Density-matrix bounds for FClN⁺ as N–Cl–F bends, (8e, 7o)

The model geometry is Cs, with these bond lengths in Å: N–Cl 1.43; Cl–F 1.64. Angle: F–Cl–N 119°. From there the angle N–Cl–F is set to θ = 90°, 105°, 120°, 135°, 150°, 165° and 180°. At each point H is the Coulomb Hamiltonian of 8 electrons in the 7 natural orbitals of a ¹A′ CASSCF/def2-SVP solution, with 12 inner orbitals (10 a′, 2 a″) kept full. This finite model is defined by its integrals in double precision, and its lower bounds say nothing about the continuum.

Orbitals at 120° (Cs labels; main atomic weights):
1 (a′): mainly s; N 2s 74%, Cl 3p 22%
2 (a′): σ(N–Cl); N 2p 59%, Cl 3p 29%
3 (a″): π(N–Cl); Cl 3p 62%, N 2p 30%
4 (a′): in-plane π(N–Cl); N 2p 65%, F 2p 15%
5 (a″): π*(N–Cl); N 2p 69%, Cl 3p 28%
6 (a′): mixed; Cl 3p 36%, N 2p 31%
7 (a′): σ*(N–Cl); Cl 3p 38%, N 2p 34%

E(θ) is H's lowest singlet eigenvalue, in millihartree (mEh) from −612.440 hartree. The correlation energy will mean its depth below the restricted Hartree–Fock solution of H that is reached from Φ, the closed-shell determinant of these orbitals with most weight in that state. How do the lower bounds hold up along this path, and do MP2 or coupled cluster fall below them?

Energy bounds are rounded outwards (lower ones down, upper ones up), and MP2, CCSD and CCSD(T) energies towards E. The bounds' gaps, and the percentages that follow, come from the printed numbers.

⟨H⟩ is linear in the one- and two-electron density matrices (the moments), so its minimum under conditions that every state obeys is a lower bound, here certified in interval arithmetic. The minimizing moments are called the optimum. With annihilators a, occupations n = a†a and their total N, ⟨B†B⟩ ≥ 0 for any linear combination B of monomials aa (D), a†a† (Q) or a†a (G). For aaa (T1) or a†aa (T2), the three-electron terms cancel in ⟨B†B + BB†⟩ ≥ 0. The moments are spin-invariant, and obey the sum rules ⟨X(N − 8)⟩ = ⟨XS_z⟩ = 0 for X = 1 or a†a.

Full CI gives the trial state Ψ (¹A′), which is numerically exact, so the gaps below are the lower bounds' own slack.
θ | natural occupations | weight of Φ | correlation energy | E ≤
90° | 1.98 1.97 1.94 1.92 0.08 0.08 0.03 | 0.91 | 126 | −104.047
105° | 1.98 1.97 1.94 1.93 0.08 0.07 0.03 | 0.91 | 127 | −134.367
120° | 1.98 1.97 1.94 1.92 0.08 0.08 0.03 | 0.91 | 132 | −141.262
135° | 1.98 1.97 1.93 1.91 0.09 0.08 0.03 | 0.90 | 140 | −132.418
150° | 1.98 1.97 1.93 1.90 0.10 0.09 0.03 | 0.90 | 148 | −112.220
165° | 1.98 1.97 1.92 1.90 0.11 0.09 0.03 | 0.89 | 155 | −85.775
180° | 1.98 1.97 1.92 1.92 0.09 0.09 0.03 | 0.90 | 155 | −69.516

Lower bounds, with each gap as a share of the correlation energy:
θ | DQ | DQG | DQG+T1 | DQG+T1+T2
90° | −860 (600%) | −115.10 (8.8%) | −110.44 (5.1%) | −105.083 (0.82%)
105° | −884 (590%) | −144.86 (8.3%) | −140.47 (4.8%) | −135.374 (0.79%)
120° | −896 (572%) | −151.94 (8.1%) | −147.54 (4.8%) | −142.313 (0.80%)
135° | −894 (544%) | −143.75 (8.1%) | −139.16 (4.8%) | −133.563 (0.82%)
150° | −882 (520%) | −124.24 (8.1%) | −119.51 (4.9%) | −113.467 (0.84%)
165° | −869 (505%) | −97.90 (7.8%) | −93.33 (4.9%) | −87.088 (0.85%)
180° | −867 (515%) | −80.89 (7.3%) | −76.83 (4.7%) | −70.848 (0.86%)
mean seconds | 0.1 | 0.2 | 0.5 | 2.8

Next is the DQG optimum, uncertified. An eigenvalue is the least value of a condition's mean square over B with coefficients of norm 1 (– if above −10⁻⁵).
θ | DQG gap | largest difference from Ψ's occupations | T1 eigenvalue | T2 eigenvalue | gap closed by T1
90° | 11.053 | 0.018 | −0.011 | −0.015 | 42%
105° | 10.493 | 0.016 | −0.0090 | −0.012 | 42%
120° | 10.678 | 0.016 | −0.0083 | −0.012 | 41%
135° | 11.332 | 0.018 | −0.0082 | −0.012 | 41%
150° | 12.02 | 0.021 | −0.0085 | −0.013 | 39%
165° | 12.125 | 0.021 | −0.0090 | −0.014 | 38%
180° | 11.374 | 0.018 | −0.0080 | −0.014 | 36%

At 120°, Ψ has the leading weights |2222000⟩ 0.909, |2220020⟩ 0.020, |2211110⟩ 0.020 (digits are occupations of that point's natural orbitals, in order). The DQG optimum violates T1, for example on orbitals 3 [π(N–Cl)], 4 [in-plane π(N–Cl)] and 6 [mixed]. Take B₁ = a₆↓a₄↑a₃↑ and B₂ = a₆↑a₄↑a₃↓ (braces are anticommutators).
rounded mean of | Ψ | DQG
{B₁†, B₁} = n₃↑n₄↑n₆↓ + (1−n₃↑)(1−n₄↑)(1−n₆↓) = 1 − n₃↑ − n₄↑ − n₆↓ + n₃↑n₄↑ + n₃↑n₆↓ + n₄↑n₆↓ | 0.0106 | 0.0039
{B₂†, B₂} = n₃↓n₄↑n₆↑ + (1−n₃↓)(1−n₄↑)(1−n₆↑) | 0.0037 | 0.0034
{B₁†, B₂} = [n₄↑ + (1−n₄↑)]a†₃↑a†₆↓a₆↑a₃↓ = a†₃↑a†₆↓a₆↑a₃↓ | 0.0032 | 0.0071
In the last column the cross term's size exceeds the Cauchy–Schwarz limit √(0.0039×0.0034) = 0.0036. For B = B₁ − B₂, ⟨B†B + BB†⟩ = 0.0039 + 0.0034 − 2×0.0071 = −0.0069, against 0.0079 in Ψ. Alone, this 2×2 block gives E ≥ −151.85, closing 0.8% of the gap.

That optimum also violates T2, for example on orbitals 3 [π(N–Cl)], 4 [in-plane π(N–Cl)], 5 [π*(N–Cl)] and 6 [mixed]. Take B₁ = a†₃↓a₄↓a₄↑ and B₂ = a†₅↓a₆↑a₄↓.
rounded mean of | Ψ | DQG
{B₁†, B₁} = (1−n₃↓)n₄↑n₄↓ + n₃↓(1−n₄↑)(1−n₄↓) = n₃↓ − n₃↓n₄↑ − n₃↓n₄↓ + n₄↑n₄↓ | 0.0413 | 0.0488
{B₂†, B₂} = n₄↓(1−n₅↓)n₆↑ + (1−n₄↓)n₅↓(1−n₆↑) | 0.0120 | 0.0023
{B₁†, B₂} = −[n₄↓ + (1−n₄↓)]a†₄↑a†₅↓a₆↑a₃↓ = −a†₄↑a†₅↓a₆↑a₃↓ | 0.0167 | 0.0182
In the last column the cross term's size exceeds the Cauchy–Schwarz limit √(0.0488×0.0023) = 0.0106. For B = B₁ − 2B₂, ⟨B†B + BB†⟩ = 0.0488 + 4×0.0023 − 4×0.0182 = −0.0148, against 0.0225 in Ψ. Alone, this 2×2 block gives E ≥ −151.86, closing 0.7% of the gap.

At 165°, where the DQG gap is largest in mEh, Ψ has the leading weights |2222000⟩ 0.893, |2220200⟩ 0.028, |2211110⟩ 0.024. The DQG optimum violates T1, for example on orbitals 2 [σ(N–Cl)], 3 [mixed π] and 7 [σ*(N–Cl)]. For B = a₇↑a₃↑a₂↑, {B†, B} = n₂↑n₃↑n₇↑ + (1−n₂↑)(1−n₃↑)(1−n₇↑) = 1 − n₂↑ − n₃↑ − n₇↑ + n₂↑n₃↑ + n₂↑n₇↑ + n₃↑n₇↑ has the mean 0.0010 in Ψ, but −0.0015 in that optimum. Alone, this inequality gives E ≥ −97.85, closing 0.4% of the gap.

That optimum also violates T2, for example on orbitals 3 [mixed π], 4 [mixed] and 5 [in-plane π*(N–Cl)]. Take B₁ = a†₃↑a₅↑a₄↑ and B₂ = a†₃↓a₅↓a₄↑.
rounded mean of | Ψ | DQG
{B₁†, B₁} = (1−n₃↑)n₄↑n₅↑ + n₃↑(1−n₄↑)(1−n₅↑) = n₃↑ − n₃↑n₄↑ − n₃↑n₅↑ + n₄↑n₅↑ | 0.0054 | 0.0066
{B₂†, B₂} = (1−n₃↓)n₄↑n₅↓ + n₃↓(1−n₄↑)(1−n₅↓) | 0.0117 | 0.0045
{B₁†, B₂} = −[n₄↑ + (1−n₄↑)]a†₃↓a†₅↑a₅↓a₃↑ = −a†₃↓a†₅↑a₅↓a₃↑ | −0.0040 | −0.0077
In the last column the cross term's size exceeds the Cauchy–Schwarz limit √(0.0066×0.0045) = 0.0054. For B = B₁ + B₂, ⟨B†B + BB†⟩ = 0.0066 + 0.0045 − 2×0.0077 = −0.0043, against 0.0091 in Ψ. Alone, this 2×2 block gives E ≥ −97.87, closing 0.2% of the gap.

At 180°, Ψ has the leading weights |2222000⟩ 0.897, |2211110⟩ 0.025, |2202200⟩ 0.019. The DQG optimum violates T1, for example on orbitals 1 [on N], 3, 4 [mixed π] and 5, 6 [π*(N–Cl)]. Take B₁ = a₄↑a₃↑a₁↑ and B₂ = a₆↑a₅↑a₁↑.
rounded mean of | Ψ | DQG
{B₁†, B₁} = n₁↑n₃↑n₄↑ + (1−n₁↑)(1−n₃↑)(1−n₄↑) = 1 − n₁↑ − n₃↑ − n₄↑ + n₁↑n₃↑ + n₁↑n₄↑ + n₃↑n₄↑ | 0.9153 | 0.9027
{B₂†, B₂} = n₁↑n₅↑n₆↑ + (1−n₁↑)(1−n₅↑)(1−n₆↑) | 0.0067 | 0.0015
{B₁†, B₂} = [n₁↑ + (1−n₁↑)]a†₃↑a†₄↑a₆↑a₅↑ = a†₃↑a†₄↑a₆↑a₅↑ | −0.0583 | −0.0513
In the last column the cross term's size exceeds the Cauchy–Schwarz limit √(0.9027×0.0015) = 0.0368. For B = B₁ + 13B₂, ⟨B†B + BB†⟩ = 0.9027 + 169×0.0015 − 26×0.0513 = −0.1776, against 0.5318 in Ψ. Alone, this 2×2 block, the better of two tried, gives E ≥ −80.86, closing 0.3% of the gap.

MP2, CCSD (iterated from the CISD amplitudes) and CCSD(T) are floating-point values for the same H, on the restricted Hartree–Fock solution that Φ relaxes to. A value below a lower bound is marked with the first rung that shows it. Unmarked values lie above E.
θ | HOMO–LUMO gap (hartree) | MP2 | CCSD | CCSD(T)
90° | 0.59 | −79.7 | −99.8 | −102.96
105° | 0.60 | −113.6 | −130.3 | −133.28
120° | 0.60 | −123.2 | −137.1 | −140.07
135° | 0.59 | −117.6 | −128.0 | −131.01
150° | 0.58 | −103.0 | −107.3 | −110.44
165° | 0.58 | −85.07 | −80.0 | −83.6
180° | 0.62 | −73.3 < DQG+T1+T2 | −63.1 | −67.3
MP2 is below this H's exact energy at 180°, by at least −70.848 − (−73.3) = 2.452 mEh (1.6% of the correlation energy).

One point's lower bound and another's upper bound enclose E(180°) − E(120°), which the trial energies put at 71.746.
conditions | at least | at most | width over that
DQG | −80.89 − (−141.262) = 60.372 | −69.516 − (−151.94) = 82.424 | 31%
DQG+T1 | −76.83 − (−141.262) = 64.432 | −69.516 − (−147.54) = 78.024 | 19%
DQG+T1+T2 | −70.848 − (−141.262) = 70.414 | −69.516 − (−142.313) = 72.797 | 3.3%
DQG+T1 proves that 120° is the lowest of these points in this orbital space, whereas DQG cannot rule out 105° or 135°.